Fermions at fillings 3/8, 4/9 and 3/4 of the lowest Landau level, with V₁ = 1, V₃ = 0.1, V₅ = 0.5 and V₇ = 0.5

Spin-polarized fermions on the infinite plane are confined to the lowest Landau level, with ν particles per flux quantum. A pair with relative angular momentum m costs Vₘ, with V₁ = 1, V₃ = 0.1, V₅ = 0.5 and V₇ = 0.5, and all others zero. We bound e, the least energy per particle, in this projected model.

Bounds are rounded outwards: lower ones down, and upper ones (the trial states' energies) up. Gaps and percentages come from the printed numbers.

The guiding centres Rⱼ have a structure factor s = ⟨|Σⱼ exp(ik·Rⱼ)|²⟩/N ≥ 0, averaged over angles and without the mean density's peak. Write x = k² and [f] = ∫s f exp(−x/2) dx. A particle has on average aₘ = 2ν − 2(−1)ᵐ + [Lₘ] ≥ 0 partners of relative angular momentum m, with Laguerre's Lₘ(x). The statistics make aₘ = 0 for even m. Pairs of holes can't be negative in number either, so aₘ ≥ 8 − 4/ν for odd m. With U = L₁ + 0.1L₃ + 0.5L₅ + 0.5L₇ = 21/10 − (73/10)x + (79/10)x² − (113/30)x³ + (5/6)x⁴ − (11/120)x⁵ + (7/1440)x⁶ − (1/10080)x⁷, e = ½ΣVₘaₘ = 2.1ν + 2.1 + [U]/2. Since s ≥ 0, any W ≤ U has [W] ≤ [U]. A certificate is a W whose moment the constraints bound from below. Interval arithmetic proves each inequality for all x > 0.

Those are the pair constraints. For three-fermion operators O, ⟨O†O + OO†⟩ ≥ 0 gives matrix conditions on the same unknowns. T2 is for a pair with odd m and a hole with angular momentum j about it, up to some m + j. Its diagonal is aₘ/4 + [ψ] ≥ 1, where ψ = 2(i!/(i + l)!) xˡ Lᵢ⁽ˡ⁾(x)² exp(−x/2), i = min(m, j) and l = |m − j|. T1 is for three particles, up to some total angular momentum, and starts with 3a₁ + a₃ ≥ 16 − 16/(3ν).

ν = 3/8.
W = −0.297L₀ + 0.798L₁ − 0.155L₂ − 0.07L₄ + 0.453L₅ − 0.032L₆ + 0.482L₇ − 0.007L₈ + 0.001L₁₀ + 0.001L₁₁ = 1.174 − 5.62x + 13.501x²/2 − 20.373x³/6 + 18.635x⁴/24 − 10.705x⁵/120 + 3.818x⁶/720 − 0.876x⁷/5040 + 0.203x⁸/40320 − 0.065x⁹/362880 + 0.012x¹⁰/3628800 − 0.001x¹¹/39916800 ≤ U

x | 0.5 | 1 | 1.7 | 4.6 | 7 | 11.9 | 15
U | 0.003 | −0.320 | −0.213 | −4.894 | −3.471 | −25.33 | −43.52
W | −0.327 | −0.399 | −0.214 | −4.899 | −3.689 | −25.50 | −45.90

So [W] = −4.588 − 2.348ν + 0.798a₁ + 0.453a₅ + 0.482a₇ + 0.001a₁₁, and e ≥ 2.8875 − 2.73425 = 0.15325.

ν = 4/9. Use T2 for m = 1 and j = 5, with ψ = (1/60)x⁴(5 − x)² exp(−x/2). The optimum with pair constraints alone violates it, with a₁/4 + [ψ] = 0.502.
W = −1.92L₀ + 0.2675L₁ − 1.01L₂ + 0.01L₃ − 0.52L₄ − 0.23L₆ + 0.5L₇ + 0.95ψ = −2.9025 + 1.6825x + 2.95x²/2 − 10.83x³/6 + 13.53x⁴/24 − 9.12x⁵/120 + 3.27x⁶/720 − 0.5x⁷/5040 + 0.95ψ ≤ U

x | 0.5 | 1 | 2.5 | 4 | 5.4 | 7 | 10 | 17.9
U | 0.003 | −0.320 | −0.903 | −4.014 | −5.136 | −3.471 | −11.85 | −612
W | −1.870 | −0.904 | −0.925 | −4.071 | −5.162 | −4.519 | −29.80 | −623

So [W] = −5.345 + 0.5a₇ + 0.95(a₁/4 + [ψ] − 1) + 0.01(3a₁ + a₃ − 4), and e ≥ 91/30 − 2.6725 = 433/1200.

ν = 3/4.
W = −0.35L₀ + 0.79L₁ − 0.16L₂ − 0.07L₄ + 0.47L₅ − 0.02L₆ + 0.5L₇ = 1.16 − 5.92x + 14.32x²/2 − 21.52x³/6 + 19.48x⁴/24 − 10.85x⁵/120 + 3.48x⁶/720 − 0.5x⁷/5040 ≤ U

x | 0.5 | 1 | 1.9 | 4 | 6.6 | 10 | 15.5
U | 0.003 | −0.320 | −0.276 | −4.014 | −3.930 | −11.85 | −63.63
W | −0.410 | −0.461 | −0.284 | −4.135 | −4.001 | −12.44 | −68.14

So [W] = −53/30 + 0.79(a₁ − 8/3) + 0.47(a₅ − 8/3) + 0.5(a₇ − 8/3), and e ≥ 3.675 − 53/60 = 67/24.

Upper bounds come from Hartree–Fock states. Uniform occupation gives 2νΣVₘ, and each density wave adds its direct energy less its exchange. Laughlin's 1/p state has aₘ = 0 for m < p, so its energy is at most the largest that the constraints then allow. Four crystals that converged poorly are left out.

State | ν = 3/8 | ν = 4/9 | ν = 3/4
uniform occupation | 1.58 | 1.87 | 3.150
stripes | 1.08 (period 3.2) | 1.39 (period 3.2) | 2.998 (period 3.1)
triangular Wigner crystal | 1.19 | 1.37 | 3.075 (of holes)
triangular crystal of 3-particle bubbles | 1.32 | 1.64 | 3.078 (of holes)
triangular crystal of 4-particle bubbles | 1.35 | – | –
domains of Laughlin's 1/3 and 2/3 | 1.75 | 2.13 | –
triangular crystal of 2-particle bubbles | – | – | 3.054 (of holes)

Optimized lower bounds follow, first from the pair constraints up to a given m, and last with one group of them left out.

Constraints | ν = 3/8 | ν = 4/9 | ν = 3/4 | Time
m ≤ 7 | 0.12 | 0.21 | 2.799 | 0.03 s
m ≤ 11 | 0.15 | 0.22 | 2.814 | 0.05 s
m ≤ 15 | 0.15 | 0.22 | 2.815 | 0.07 s
m ≤ 19 | 0.15 | 0.22 | 2.816 | 0.07 s
pairs and T1 to 15 | 0.17 | 0.64 | 2.816 | 0.1 s
pairs and T2 to 4 | 0.15 | 0.22 | 2.816 | 0.08 s
pairs and T2 to 10 | 0.31 | 0.74 | 2.818 | 0.3 s
pairs and T1 to 15 and T2 to 16 | 0.41 | 0.83 | 2.822 | 1.2 s
m ≤ 19 without aₘ ≥ 0 | −0.57 | −0.04 | 2.816 | –
m ≤ 19 without hole pairs | – | – | 2.294 | –

With gaps relative to the best trial energy:
At ν = 3/8, 0.41 ≤ e ≤ 1.08 (62%); T1 and T2 close 28% of the gap that pairs leave.
At ν = 4/9, 0.83 ≤ e ≤ 1.37 (39%); T1 and T2 close 53% of the gap that pairs leave.
At ν = 3/4, 2.822 ≤ e ≤ 2.998 (5.9%); T1 and T2 close 3.3% of the gap that pairs leave.

The first amplitudes at the relaxations' optima are uncertified, and 0 means under 0.0005.

m | 1 | 3 | 5 | 7
ν = 3/8: aₘ with pair constraints | 0 | 3.20 | 0 | 0
with T1 and T2 | 0.07 | 3.07 | 0.79 | 0.11
in the best trial state | 0.73 | 2.05 | 1.30 | 1.11
ν = 4/9: aₘ with pair constraints | 0 | 4.49 | 0 | 0
with T1 and T2 | 0.51 | 3.17 | 1.15 | 0.54
in the best trial state | 0.83 | 2.32 | 2.05 | 1.29
ν = 3/4: aₘ with pair constraints | 2.67 | 3.00 | 2.67 | 2.67
with T1 and T2 | 2.67 | 3.11 | 2.67 | 2.67
in the best trial state | 2.78 | 3.14 | 2.85 | 2.94